The mean square radius and mean inverse square radius of a quark pair in the Cornell potential, for l = 2

One particle moves in the 3D continuum with H = −½∇² + V, where V = −1/(4r) + r. Its lowest state with angular momentum l = 2 is ψ, with energy E₀. Enclose the mean square radius ⟨r²⟩ and the mean inverse square radius ⟨1/r²⟩, using trial functions that are r² exp(−κr) times a polynomial of n terms. Bounds are rounded outwards. Widths are taken from the printed bounds; other table entries, intermediate steps and diagnostics use unrounded values.

The bound τ is rounded up, except where it multiplies another number. The table's energies E and the margin after “within” are rounded up too.

As r is convex in 1/r, it lies above its tangent at r = 5/2, 5 − 25/(4r). So V ≥ 5 − 13/(2r), and the second l = 2 level is at least β = 5 − (13/2)²/32 = 471/128 ≈ 3.679.

Take the radial trial function φ = g = r² exp(−3r/2). Averages over the density g²r² are [rᵏ] = (k + 6)!/(720×3ᵏ). Hφ = hg, with h = 17/(4r) − 9/8 + r. So E = [h] = 17/8 − 9/8 + 7/3 = 10/3 ≈ 3.3333, and [h²] = 867/160 − 153/32 + 625/64 − 21/4 + 56/9 = 32761/2880 ≈ 11.3753, which before rounding leaves the variance σ² ≈ 0.26424. By Temple and Eckart, φ's angle to ψ has tan θ ≤ τ = σ/(β − E) = 0.51404/0.34635 ≈ 1.4842.

A small angle alone does not bound an unbounded A. But expanding ⟨ψ|A|φ⟩ about either state shows that their means differ by at most τ(Δ + Δ_ψ), where Δ and Δ_ψ are the standard deviations of A in φ and ψ. For A = r², φ has ⟨A⟩ = 56/9 ≈ 6.222 and ⟨A²⟩ = 560/9, so Δ = 4.848. The gap limits ψ's spread: Aψ's excited part has the energy ½⟨A′²⟩, so Δ_ψ² ≤ ⟨A′²⟩/(2(β − E)) = 5.774⟨r²⟩. The unknown X = ⟨r²⟩ then obeys X ≤ 13.42 + 3.566√X, so X ≤ 34.31. From below there is only ⟨A⟩ ≥ 0.

For A = 1/r², Hardy's inequality for l = 2 gives A ≤ 8T/25. For l = 2, the kinetic energy T obeys T/2 − 1/(4r) ≥ −1/144, so T ≤ 2(H + 1/144). The error δ = φ − ψ cos θ has ‖δ‖² ≤ τ²/(1 + τ²) = 0.688 and, by Temple, ⟨δ|H − E₀|δ⟩ = E − E₀ ≤ σ²/(β − E) = 0.763. So ⟨δ|T|δ⟩ ≤ 2(0.763 + 0.688×3.340) ≈ 6.13. In φ, ⟨A⟩ = 3/10 = 0.3, and since √⟨A⟩ is a norm, cos θ √⟨A⟩ in ψ is within 1.40 of 0.5477. That gives [0.0, 12.2].

Each row takes the round κ with the least τ, in a range set by a numerical estimate of ⟨r⟩, with round coefficients up to n = 2 and Ritz vectors beyond, all evaluated in exact rationals. The times leave out the search:
n | κ | ms | E | σ | τ | ⟨r²⟩ in φ | in ψ | ⟨1/r²⟩ in φ | in ψ
1 | 3/2 | 0.3 | 3.33334 | 0.514 | 1.49 | 6.222 | [0.0, 34.4] | 0.3000 | [0.0, 12.2]
2 | 2 | 0.4 | 3.26688 | 0.229 | 0.556 | 5.743 | [1.7, 12.2] | 0.2759 | [0.00, 2.16]
3 | 5/2 | 0.9 | 3.25163 | 0.134 | 0.313 | 5.386 | [3.19, 8.39] | 0.2782 | [0.00, 1.08]
4 | 2 | 2 | 3.25013 | 0.0783 | 0.183 | 5.352 | [4.11, 6.98] | 0.2775 | [0.062, 0.666]
6 | 7/2 | 3 | 3.24851 | 0.0187 | 0.0433 | 5.291 | [5.01, 5.65] | 0.2779 | [0.212, 0.354]
8 | 10/3 | 6 | 3.24847 | 0.00183 | 0.00426 | 5.288 | [5.261, 5.323] | 0.2779 | [0.271, 0.285]
12 | 10/3 | 7 | 3.24847 | 4.18×10⁻⁵ | 9.70×10⁻⁵ | 5.2880 | [5.2874, 5.2889] | 0.27792 | [0.27776, 0.27808]

The last intervals are 0.028% and 0.12% of their middles wide. Finite differences (uncertified) give ⟨r²⟩ = 5.288 and ⟨1/r²⟩ = 0.2779, and the rest of the spectrum from 4.36, so β keeps 39% of the gap. The worked φ's true tan θ is 0.20, against 1.5. For ⟨r²⟩, the true Δ_ψ is 3.07, against the last row's bound of 4.96.